Lowest level of a hexomino with attractive, hard and free walls

· A · · ·
B C D E F

In the union of these 6 unit squares, a particle has the energy ∫|∇ψ|² + ∮αψ², so that ∂ψ/∂n + αψ = 0 on the boundary. Here α = 0 (free, or Neumann) along the left of A and the top of A; α = ∞ (hard, ψ = 0) along the left of B, the bottom of BCDEF and the right of F; and α = −2 on every other wall. Bound the lowest eigenvalue λ, in the continuum, and decide its sign. Also bound s = ∫ψ² over the walls with α = −2, for the normalized ground state.

Bounds are rounded outwards (lower ones down, upper ones up). Gaps and the bounds on s come from the printed numbers.

Along a straight run of squares, the energy per unit probability is at least the lowest level of an interval with the same length and end coefficients.

direction | runs | length | α at the ends | level ≥
along x | A | 1 | −2, 0 | −4.266
along x | BCDEF | 5 | ∞, ∞ | 0.394
along y | AC | 2 | 0, ∞ | 0.616
along y | B, D, E, F | 1 | −2, ∞ | −3.668

No square's two runs are cheaper than A's, so slicing gives λ ≥ −3.65.

From above, try a piecewise bilinear ψ with these corner values:

 ·  4 20  ·  ·  ·
 0  3 11 18 13  0
 0  0  0  0  0  0

Summed over A to F, ∫|∇ψ|² = (1078 + 36 + 454 + 1384 + 1504 + 676)/6 = 2566/3 and ∫ψ² = (3772 + 36 + 652 + 2572 + 2908 + 676)/36 = 2654/9. The integral of ψ² is 763 where α = −2. So λ ≤ −3018/1327 ≤ −2.274.

Hersch's method gives each shared edge its own number p, and adds p∫ψ² over that edge to the energy on one side and −p∫ψ² on the other, which changes nothing in total. Each square then separates into intervals with these Robin coefficients at their ends (α at walls), and λ is at least the lowest square's level. The table gives each interval's two coefficients and its ground state, with rounded constants and coordinates measured within the square, and adds up the exact levels, each rounded down.

square | x ends: ground state | y ends: ground state | level ≥
A | (0, −2): cosh(2.07x) | (1.86, 0): cos(1.05(1−y)) | −4.266 + 1.112 = −3.154
B | (∞, −0.82): sin(0.722x) | (∞, −2): sinh(1.92y) | 0.520 − 3.668 = −3.148
C | (0.82, −0.48): sinh(0.219x + 0.27) | (∞, −1.86): sinh(1.75y) | −0.049 − 3.067 = −3.116
D | (0.48, 0.09): cos(0.716x − 0.59) | (∞, −2): sinh(1.92y) | 0.512 − 3.668 = −3.156
E | (−0.09, 0.82): cos(0.724x + 0.12) | (∞, −2): sinh(1.92y) | 0.524 − 3.668 = −3.144
F | (−0.82, ∞): sin(0.722(1−x)) | (∞, −2): sinh(1.92y) | 0.520 − 3.668 = −3.148

Hence λ ≥ −3.156, set by D. Subdividing tightens this. Each row below uses the optimal p on its grid for the lower bound, and Rayleigh–Ritz with piecewise biquadratic functions for the upper one. The best trial state's kinetic energy is 4.39. Graded parts grow as 1:3:5:… from both ends.

parts per side | numbers p | functions | lower | upper | gap/kinetic energy | time
1 | 5 | 24 | −3.150 | −3.056 | 2.1% | 8 ms
2 equal | 34 | 96 | −3.136 | −3.114 | 0.50% | 10 ms
4 graded | 164 | 384 | −3.1252 | −3.1203 | 0.11% | 30 ms
8 graded | 712 | 1536 | −3.1227 | −3.1215 | 0.027% | 70 ms
16 graded | 2960 | 6144 | −3.12198 | −3.12171 | 0.0062% | 0.3 s

The attraction pulls λ below zero, which the bilinear trial state is the first to prove.

If α = −2 is changed to β, the old ground state shows that the new level is at most −3.12171 + (β + 2)s.

β | lower | upper | hence
−3 | −8.0474 | −8.0471 | s ≤ 4.93
−2.2 | −3.9220 | −3.9216 | s ≤ 4.01
−1.8 | −2.4183 | −2.4175 | s ≥ 3.51
−1 | −0.39970 | −0.39887 | s ≥ 2.72

The best biquadratic trial state has s = 3.76, with 59.8% along the right of A, 39.6% along the top of DEF and 0.6% along the top of B.